Ground-state phase diagram of the Ising model on the flattened diamond lattice

The infinite flattened diamond lattice has sites (0,0,0), (1,1,1), repeated with periods (0,0,4), (2,0,2) and (0,2,2), with metric R² = 7x² + 7y² + z². Each site has a spin σ = ±1, and H = Σ J σᵢσⱼ, counting each pair once, with couplings labelled by symmetry class.

class | R² | example | pairs per site
1 | 15 | (0,0,0) to (1,1,1) | 2
2 | 16 | (0,0,0) to (0,0,4) | 1
3 | 23 | (0,0,0) to (−1,1,3) | 2
5 | 39 | (0,0,0) to (1,1,5) | 2

Bound the ground-state energy per site, E₀, for all real J₁, J₂, J₃ and J₅.

With spatial averages C = ⟨σᵢσⱼ⟩, the energy per site is E = 2J₁C₁ + J₂C₂ + 2J₃C₃ + 2J₅C₅. An inequality that holds in every state of a small cluster can be averaged over all the cluster's symmetry images. That makes it a linear constraint on these moments in any configuration, periodic or not. Below, a, b, c, … are the values on a cluster's sites, in order, and brackets give the classes of their pairs.

On the triangle a (0,0,−4), b (0,0,0), c (1,1,1) [bc in class 1; ab in 2; ac in 5], ⟨(a−b+c)²⟩ = 3 − 2C₁ − 2C₂ + 2C₅ ≥ 1, as the sum is odd, so L₁ = 1 − C₁ − C₂ + C₅ ≥ 0.
On the triangle a (0,0,0), b (1,1,1), c (0,0,4) [ab in 1; ac in 2; bc in 3], (b+c−a)² ≥ 1 gives L₂ = 1 − C₁ − C₂ + C₃ ≥ 0.
On the sites of L₂, (a−b+c)² ≥ 1 gives L₃ = 1 − C₁ + C₂ − C₃ ≥ 0.
On the sites of L₁, (a+b−c)² ≥ 1 gives L₄ = 1 − C₁ + C₂ − C₅ ≥ 0.
On the sites of L₂, (a+b−c)² ≥ 1 gives L₅ = 1 + C₁ − C₂ − C₃ ≥ 0.
On the sites of L₁, (b+c−a)² ≥ 1 gives L₆ = 1 + C₁ − C₂ − C₅ ≥ 0.
On the sites of L₁, (a+b+c)² ≥ 1 gives L₇ = 1 + C₁ + C₂ + C₅ ≥ 0.
On the sites of L₂, (a+b+c)² ≥ 1 gives L₈ = 1 + C₁ + C₂ + C₃ ≥ 0.
On the tetrahedron a (2,0,2), b (1,1,1), c (0,0,0), d (1,−1,−1) [ab, bc, cd in 1; da in 3], one of a = b, b = c, c = d, d ≠ a must fail. Their failure rates obey 3(1 − C₁)/2 + (1 + C₃)/2 ≥ 1, or L₉ = 2 − 3C₁ + C₃ ≥ 0.
On the tetrahedron a (0,0,0), b (1,1,1), c (2,0,−2), d (1,−1,3) [ab in 1; bc, da in 3; cd in 5], one of a = b, b ≠ c, c ≠ d, d ≠ a must fail. Their failure rates obey (1 − C₁)/2 + 2(1 + C₃)/2 + (1 + C₅)/2 ≥ 1, or L₁₀ = 2 − C₁ + 2C₃ + C₅ ≥ 0.
On the tetrahedron a (0,0,0), b (1,−1,3), c (2,0,−2), d (1,1,1) [da in 1; ab, cd in 3; bc in 5], one of a = b, b = c, c = d, d ≠ a must fail. Their failure rates obey 2(1 − C₃)/2 + (1 − C₅)/2 + (1 + C₁)/2 ≥ 1, or L₁₁ = 2 + C₁ − 2C₃ − C₅ ≥ 0.
On the tetrahedron a (2,0,2), b (1,−1,−1), c (0,0,0), d (1,1,1) [bc, cd, da in 1; ab in 3], one of a = b, b ≠ c, c ≠ d, d ≠ a must fail. Their failure rates obey (1 − C₃)/2 + 3(1 + C₁)/2 ≥ 1, or L₁₂ = 2 + 3C₁ − C₃ ≥ 0.
On a (0,0,0), b (1,1,1), c (2,0,2), d (0,0,4), e (1,1,5) [ab, bc, de in 1; ad, be in 2; bd, ce in 3; ac, cd in a further class 4, with R² = 32; ae in 5], ⟨(a−b+c−d+e)²⟩ = 5 − 6C₁ − 4C₂ + 4C₃ + 2C₅ ≥ 1, so L₁₃ = 2 − 3C₁ − 2C₂ + 2C₃ + C₅ ≥ 0.
On the sites of L₁₃, ⟨(a+b+c−d−e)²⟩ = 5 + 6C₁ − 4C₂ − 4C₃ − 2C₅ ≥ 1, so L₁₄ = 2 + 3C₁ − 2C₂ − 2C₃ − C₅ ≥ 0.
On (1,1,−3), (0,0,0), (2,0,2) [ab in 3; bc in 4; ac in 5], (a−b+c)² ≥ 1 gives 1 − C₃ + C₅ − C₄ ≥ 0. On a (0,0,0), b (1,1,1), c (2,0,2), d (1,−1,3), e (0,0,4) [ab, bc, cd, de in 1; ae in 2; ad, be in 3; ac, bd, ce in 4], ⟨(a−b+c−d+e)²⟩ = 5 − 8C₁ + 2C₂ − 4C₃ + 6C₄ ≥ 1, so 2 − 4C₁ + C₂ − 2C₃ + 3C₄ ≥ 0. Adding these two with weights 3 and 1 cancels C₄ and leaves L₁₅ = 5 − 4C₁ + C₂ − 5C₃ + 3C₅ ≥ 0.
On (1,1,−3), (0,0,0), (2,0,2) [ab in 3; bc in 4; ac in 5], (a+b−c)² ≥ 1 gives 1 + C₃ − C₅ − C₄ ≥ 0. On a (0,0,0), b (1,1,1), c (2,0,2), d (1,−1,3), e (0,0,4) [ab, bc, cd, de in 1; ae in 2; ad, be in 3; ac, bd, ce in 4], ⟨(a+b+c+d+e)²⟩ = 5 + 8C₁ + 2C₂ + 4C₃ + 6C₄ ≥ 1, so 2 + 4C₁ + C₂ + 2C₃ + 3C₄ ≥ 0. Adding these two with weights 3 and 1 cancels C₄ and leaves L₁₆ = 5 + 4C₁ + C₂ + 5C₃ − 3C₅ ≥ 0.

These enclose a polytope with 10 vertices. As E is linear, its least value at a vertex bounds E₀ from below.

vertex | k with Lₖ = 0 | C₁ | C₂ | C₃ | C₅ | E
I | 1, 2, 3, 4, 5, 6, 9, 11, 13, 14, 15 | 1 | 1 | 1 | 1 | 2J₁ + J₂ + 2J₃ + 2J₅
II | 1, 2, 5, 6, 7, 8, 10, 12, 13, 14, 16 | −1 | 1 | −1 | −1 | J₂ − 2J₁ − 2J₃ − 2J₅
III | 3, 4, 7, 8, 9, 10 | 1/2 | −1 | −1/2 | −1/2 | J₁ − J₂ − J₃ − J₅
IV | 3, 4, 7, 8, 11, 12 | −1/2 | −1 | 1/2 | 1/2 | J₃ + J₅ − J₁ − J₂
V | 2, 4, 8, 9, 10, 13, 16 | 1/3 | −1/3 | −1 | 1/3 | (2J₁ − J₂ − 6J₃ + 2J₅)/3
VI | 3, 5, 7, 11, 12, 14, 15 | −1/3 | −1/3 | 1 | −1/3 | (6J₃ − 2J₁ − J₂ − 2J₅)/3
VII | 1, 3, 7, 9, 10, 13, 15 | 3/5 | −3/5 | −1/5 | −1 | (6J₁ − 3J₂ − 2J₃ − 10J₅)/5
VIII | 2, 4, 6, 16 | 1/5 | 1/5 | −3/5 | 1 | (2J₁ + J₂ − 6J₃ + 10J₅)/5
IX | 1, 5, 7, 15 | −1/5 | 1/5 | 3/5 | −1 | (J₂ + 6J₃ − 2J₁ − 10J₅)/5
X | 4, 6, 8, 11, 12, 14, 16 | −3/5 | −3/5 | 1/5 | 1 | (2J₃ + 10J₅ − 6J₁ − 3J₂)/5

Periodic structures realize these:
I: σ = +1 everywhere.
II: σ = −1 only where x ≡ 0 mod 2 (2-site cell).
III: σ = −1 only where x + y − z ≡ 0, 1 mod 8 (4-site cell).
IV: σ = −1 only where x + y − z ≡ 0, 5 mod 8 (4-site cell).
V: σ = −1 only where z ≡ 0, 1, 5 mod 6 (6-site cell).
VI: σ = −1 only where z ≡ 0 mod 3 (6-site cell).
VII: σ = −1 only where z ≡ 0, 1, 2, 3, 4 mod 10 (10-site cell).
VIII: σ = +1 only where z ≡ 0, 1 mod 5 (10-site cell).
IX: σ = −1 only where z ≡ 0, 1, 3, 4, 7 mod 10 (10-site cell).
X: σ = −1 only where z ≡ 0, 2 mod 5 (10-site cell).

As all 10 are realized, the bound is always exact. A realized vertex is a ground state wherever no adjacent vertex (in brackets) is lower, for example:
VIII: 2J₁ + J₂ + 4J₃ ≥ 0 (I), J₂ ≥ 3J₁ + J₃ + 5J₅ (II), J₁ ≥ 2J₂ + 3J₃ + 5J₅ (V), 2J₃ ≥ 2J₁ + J₂ (X).
IX: 3J₁ + J₂ + J₃ + 5J₅ ≥ 0 (I), J₂ ≥ 2J₁ + 4J₃ (II), 3J₃ + 5J₅ ≥ J₁ + 2J₂ (VI), 2J₁ ≥ J₂ + 2J₃ (VII).
X: 2J₁ + J₂ + J₃ ≥ 0 (I), 2J₂ ≥ J₁ + 3J₃ + 5J₅ (II), J₁ + 3J₃ ≥ 2J₂ + 5J₅ (IV), 7J₁ + J₂ ≥ 9J₃ + 5J₅ (V), 2J₁ + J₂ + 6J₃ ≥ 10J₅ (VI), 2J₁ + J₂ ≥ 2J₃ (VIII).

The last table starts from the box in which each moment has its own range, and admits the Lₖ by cluster size. It counts the region's vertices and those that a structure realizes. The searches whose results were kept took 0.7 s.

inequalities | vertices | realized | relative volume
none | 16 | 2 | 7.89
up to 3 sites | 6 | 2 | 1.32
up to 4 sites | 12 | 8 | 1.14
up to 5 sites | 10 | 10 | 1.00